Error bounds on the dipole moment μ_z of SiP⁻

SiP⁻ has a bond of 2.01 Å, with z pointing from Si to P. Ĥ is the Coulomb Hamiltonian of 10 electrons (20 more are frozen) in 8 orbitals: 7σ² 8σ² 9σ² 3π⁴ of Hartree–Fock (RHF) in aug-cc-pVDZ, and the span of their 3 most occupied MP2 natural virtuals. Its rounded integrals define a finite-basis problem, not the continuum one. Energies are in mEh, with totals counted from E(RHF) = −629.673 Eh. The Fock levels are 7σ −580 (66% on P), 8σ −302 (56% on Si), 9σ −130 (55% on Si), 3π −106 (65% on P), 4π 303 (59% on Si) and 10σ 561 (53% on Si). Percentages are uncertified weights of orbitals on atoms and, below, of vectors in excitations i → a of the RHF determinant (only the largest are listed).

ψ is the lowest of 328 ¹A₁ states (in C₂v), and A is the dipole moment μ_z, Σqz over all charges q, about the centre of nuclear charge (in D). Operators are projected on these states. Enclose ⟨A⟩ in ψ from the means E, a and standard deviations σ, Δ of Ĥ, A in trial states φ: Ritz vectors in the Hartree–Fock determinant's Krylov spaces. A sharp floor under the second level may be used. Bounds are rounded outwards. Widths are taken from the printed bounds; other table entries, intermediate steps and diagnostics use unrounded values.

As an exception, ratios quoted in the text come from the printed numbers. Bounds on sin θ are rounded up, and the worst-case cos θ down.

The one-electron matrix of A has the rounded eigenvalues −8.14, −4.73 (×2), −2.56, 2.46, 4.21 (×2), 8.92, and the frozen electrons add 3.33. Filling the unrounded ones from either end with 5 pairs gives A₋ = −32.1 ≤ A ≤ A₊ = 37.9. Shell by shell, RHF gives 3.328 (frozen electrons) − 2×1.633 (7σ) + 2×0.623 (8σ) + 2×1.506 (9σ) − 4×1.311 (3π) ≈ −0.9. The determinant's Δ² = 4×4.35² (3π → 4π) + 2×4.53² (9σ → 10σ) + … ≈ 10.8², and its σ² = 260² is 36% 3π² → 4π², 25% 9σ 3π → 4π 10σ and 9.5% 7σ 3π → 4π 10σ. The second ¹A₁ level (95% 3π → 4π), rounded down, is β = 111. A verified Cholesky factorization of Ĥ − β plus a rank-one term proves that only ψ lies below it (this step needs the whole matrix, and is not timed below).

Write ψ = φ cos θ + χ sin θ, with χ ⊥ φ. Any admixture of levels above β adds to the spread of φ's energy, so (Temple, Eckart) tan θ ≤ σ/(β − E), which for Krylov 2 is 113.3/(111 + 60.9): at worst, sin θ = 0.551 and cos θ = 0.8345. If B ⪰ 0 has mean b in φ, Cauchy–Schwarz gives ⟨B⟩ ≥ ⟨ψ|B|φ⟩²/b ≥ (b cos θ − Δ sin θ)²/b for a positive bracket (Weinhold). Here a = −0.76 and Δ = 8.701. For B = A + 32.1 the bracket is 31.34×0.8345 − 8.701×0.551 = 21.36, so ⟨A⟩ ≥ −32.1 + 21.36²/31.34 ≈ −17.6. For B = 37.9 − A the bracket is 38.66×0.8345 − 8.701×0.551 = 27.47, so ⟨A⟩ ≤ 37.9 − 27.47²/38.66 ≈ 18.4.

The same steps for each trial state, with the milliseconds taken to find it, give:
φ | dimension | ms | E | σ | a | Δ | sin θ ≤ | lower | upper
RHF | 1 | <0.1 | 0.0 | 260 | −0.93 | 10.8 | 0.920 | −32.0 | 37.2
Krylov 2 | 2 | 0.2 | −60.9 | 113 | −0.76 | 8.70 | 0.551 | −17.6 | 18.4
Krylov 4 | 4 | 0.3 | −71.5 | 32.0 | −0.61 | 8.04 | 0.173 | −4.3 | 3.3
Krylov 6 | 6 | 0.4 | −72.4 | 10.6 | −0.54 | 8.09 | 0.0579 | −1.6 | 0.6
Krylov 8 | 8 | 0.5 | −72.6 | 3.89 | −0.50 | 8.10 | 0.0213 | −0.86 | −0.13
Krylov 12 | 12 | 0.7 | −72.6 | 0.242 | −0.482 | 8.10 | 0.00132 | −0.504 | −0.460
Krylov 16 | 16 | 0.8 | −72.6 | 0.0223 | −0.4801 | 8.10 | 0.000122 | −0.4822 | −0.4781

The RHF value, −0.92505, is first excluded by Krylov 8, and Krylov 16 proves that correlation in this space raises ⟨A⟩ by 0.4428 to 0.4470 D. ⟨A⟩ is negative, as Krylov 8 is the first to prove. The width at Krylov 16 is 0.92% of 0.445, the distance from RHF's −0.925 to the uncertified true −0.480.

Diagonalization (uncertified) gives E₀ = −72.60 and ⟨A⟩ = −0.48006, and locates the slack. For some of the trial states, the table compares the bound on sin θ that an exact E₀ would allow with the true value, and then shows what the error χ is made of and how much it changes ⟨A⟩:
φ | E − E₀ | Eckart's √((E − E₀)/(β − E₀)) | true sin θ | χ | cosine of χ and (A − a)φ | linear term, sin 2θ ⟨χ, Aφ⟩ | ⟨A⟩ − a
Krylov 2 | 12 | 0.26 | 0.13 | 69% doubles | 0.12 | 0.27 | 0.28
Krylov 4 | 1.1 | 0.079 | 0.051 | 78% doubles | 0.16 | 0.13 | 0.13
Krylov 6 | 0.15 | 0.029 | 0.019 | 73% doubles | 0.18 | 0.057 | 0.059
Krylov 8 | 0.015 | 0.0090 | 0.0051 | 58% doubles | 0.21 | 0.017 | 0.017
Krylov 12 | 7.9×10⁻⁵ | 0.00066 | 0.00044 | 65% singles | 0.32 | 0.0023 | 0.0023

At Krylov 4, the bound on sin θ is 3.4 times the truth: it allows for an error only 184 above E₀, while the root-mean-square excitation is 630. For Krylov 4, (A − a)φ is 84% singles and χ mainly doubles, and taking the two as parallel overstates the linear term 6.2-fold.

With Krylov 16's sin θ ≤ 0.000122, other observables are bounded too:
observable | range | RHF | a | Δ | lower | upper
spatial extent, Σr² over the 10 active electrons, about the centre of nuclear charge (in a₀²) | [84.4, 135.7] | 111.1404 | 110.9387 | 7.12 | 110.9369 | 110.9405
occupation of 4π, the number of electrons in that shell | [0, 4] | 0 | 0.15137 | 0.527 | 0.15124 | 0.15150

Varying Si–P, with new orbitals, Krylov 16 gives:
Si–P | β − E | σ | sin θ ≤ | range | a | Δ | lower | upper
1.70 Å | 248 | 0.00651 | 2.63×10⁻⁵ | [−30.3, 32.6] | 0.23816 | 7.48 | 0.23776 | 0.23856
2.01 Å | 184 | 0.0223 | 0.000122 | [−32.1, 37.9] | −0.4801 | 8.10 | −0.4822 | −0.4781
2.40 Å | 127 | 0.0723 | 0.000571 | [−36.1, 43.8] | −1.184 | 8.72 | −1.194 | −1.174
2.70 Å | 99 | 0.218 | 0.00221 | [−39.2, 48.6] | −1.456 | 9.11 | −1.497 | −1.415
3.20 Å | 80 | 1.16 | 0.0146 | [−43.4, 51.9] | −2.80 | 9.46 | −3.09 | −2.51

So ⟨A⟩ falls at each step from 1.70 Å to 3.20 Å, and it has opposite signs at 1.70 Å and 2.01 Å.